Ground-space overlaps and the gap of a spin-1 chain with a polarized valence bond

On an infinite chain with the spin-1 states |+⟩, |0⟩, |−⟩, Ω has amplitudes ⋯A(s₁)A(s₂)⋯, where
A(+) = [[0,3], [0,0]]
A(0) = [[2,0], [0,−3]]
A(−) = [[0,0], [−1,0]]
In H = Σhᵢ, each h projects 2 adjacent sites on the kernel of their density matrix in Ω. Bound the bulk gap Δ.

All bounds are rounded outwards (lower ones down, upper ones up). Percentages come from the printed bounds.

The entries of A(s₁)A(s₂) give the 2-site states that occur in Ω:
(1,1): −3|+−⟩ + 4|00⟩
(1,2): −9|+0⟩ + 6|0+⟩
(2,1): 3|0−⟩ − 2|−0⟩
(2,2): 9|00⟩ − 3|−+⟩
They span 4 of 9 dimensions. Products of length 2 span all 2×2 matrices and 3 sites have exactly 4 zero-energy states. So on any longer stretch those differ only by their end indices, and Ω is the infinite chain's only one.

Lower bounds. Let εₘ be the least nonzero level of m consecutive terms with open ends. Terms more than 1 apart commute, so their products are ≥ 0, and ‖h‖ ≤ 1. Squaring the block and adding its translates, as Knabe did, then gives Δ ≥ (mεₘ − 1)/(m − 1). Gosset and Mozgunov's weights j(m + 1 − j) on the terms give (28/27)(ε₆ − 3/28) at m = 6. A semidefinite program also finds a γ for which H² − γH splits into positive m-term pieces and positive distant products, so Δ ≥ γ.
m | largest matrix | εₘ ≥ | Knabe | Gosset–Mozgunov | unknowns in the program | γ | seconds
2 | 7 | 7/13 | 1/13 | 1/13 | 5 | 0.0774 | 0.03
3 | 19 | 0.3621 | 0.0431 | 0.0862 | 59 | 0.112 | 0.07
4 | 51 | 0.2795 | 0.0393 | 0.0946 | 525 | 0.1243 | 0.3
5 | 141 | 0.2347 | 0.0433 | 0.100 | 4407 | 0.1287 | 21
6 | 393 | 0.2078 | 0.0493 | 0.104 | – | not run | 0.3

The transfer map E(X) = ΣA(s)XA(s)ᵀ is [[4,9], [1,9]] on X₁₁,X₂₂ and −6 on X₁₂ (likewise transposed). From (x + 6)²(x² − 13x + 27) = 0 its top eigenvalue is λ = (13 + √61)/2, with left eigenvector L = diag(1, 6.405) and right R = diag(1, 0.7117). The next in modulus is −6, so the correlation length is 1.82.

Inner products of n-site ground states are entries of Eⁿ, here block by block:
E²: [[25,117], [13,90]]; 36
E³: [[217,1278], [142,927]]; −216
E⁴: [[2146,13455], [1495,9621]]; 1296
They fix δ = ‖G_XY G_YZ − G_XYZ‖, where G projects on the zero-energy states of adjacent stretches X, Y, Z. Following Fannes, Nachtergaele and Werner, cover the chain by blocks XY of m terms, s = |X| = |Z| sites apart. Each is at least εₘ(1 − G), and those projectors add up to an operator with gap at least 1 − 2δ. Averaging over the s placements gives Δ ≥ (s/m)εₘ(1 − 2δ):
2+1+2 sites: δ ≤ 0.55, no bound
2+2+2 sites: δ ≤ 0.314, Δ ≥ (2/3)·0.3621·0.372 ≥ 0.0898
3+2+3 sites: δ ≤ 0.328, Δ ≥ (3/4)·0.2795·0.344 ≥ 0.0721
3+3+3 sites: δ ≤ 0.189, Δ ≥ (3/5)·0.2347·0.622 ≥ 0.0875
4+3+4 sites: δ ≤ 0.192, Δ ≥ (4/6)·0.2078·0.616 ≥ 0.0853
Nachtergaele's martingale method instead sorts an excitation by the leftmost site Z at which it leaves the ground space. If YZ has n sites and m terms, X is infinite and δ√n < 1, then Δ ≥ εₘ(1 − δ√n)²/m:
∞+2+1 sites: δ ≤ 0.291, δ√3 ≤ 0.505, Δ ≥ 7/13·0.495²/2 ≥ 0.0659
∞+3+1 sites: δ ≤ 0.167, δ√4 ≤ 0.334, Δ ≥ 0.3621·0.666²/3 ≥ 0.0535
∞+4+1 sites: δ ≤ 0.0959, δ√5 ≤ 0.215, Δ ≥ 0.2795·0.785²/4 ≥ 0.0430
∞+5+1 sites: δ ≤ 0.0553, δ√6 ≤ 0.136, Δ ≥ 0.2347·0.864²/5 ≥ 0.0350
∞+6+1 sites: δ ≤ 0.0319, δ√7 ≤ 0.085, Δ ≥ 0.2078·0.915²/6 ≥ 0.0289

One site has density matrix [[0.111,0,0], [0,0.779,0], [0,0,0.111]], whose diagonal entries add up to 1 before rounding. A single mode Σₓe^(ikx)(Oₓ − ⟨O⟩)Ω is orthogonal to Ω, so Δ is at most its energy f/S, where f and S are the Fourier sums over all x of ⟨O₀†HOₓ⟩ and of the connected Cₓ = ⟨O₀†Oₓ⟩. Cₓ and S come from unrounded values. Leaving out each O that repeats a bound:
O | ⟨O⟩ | C₀, C₁, C₂ | f | k | S | Δ ≤
Sᶻ | 0 | 0.221, −0.0831, −0.0207 | 0.2266 − 0.2266 cos k | π/3 | 0.1702 | 0.666
|+⟩⟨+| | 0.111 | 0.0985, −0.0123, −0.00306 | 0.1133 − 0.05895 cos k | 0 | 0.06580 | 0.826
|+⟩⟨0| | 0 | 0.779, −0.0639, 0.0368 | 0.8255 + 0.4198 cos k | π | 1.080 | 0.376
|+⟩⟨−| | 0 | 0.111, 0, 0 | 0.1625 − 0.05895 cos k | 0 | 0.1107 | 0.936
|0⟩⟨+| | 0 | 0.111, −0.0639, 0.0368 | 0.0635 − 0.0108 cos k | π | 0.412 | 0.181
Optimizing a plane wave of one tensor that replaces the A's on 1, 2, 3, 4, 5 sites (8, 24, 72, 216, 648 parameters, 2 s) gives Δ ≤ 0.1330, 0.1320, 0.1318, 0.1318, 0.1318 at k = π.

So 0.1287 ≤ Δ ≤ 0.1318, a width of 2.4% of the upper bound. Overlapping blocks reach 68% of the upper bound, and the martingale method 50%.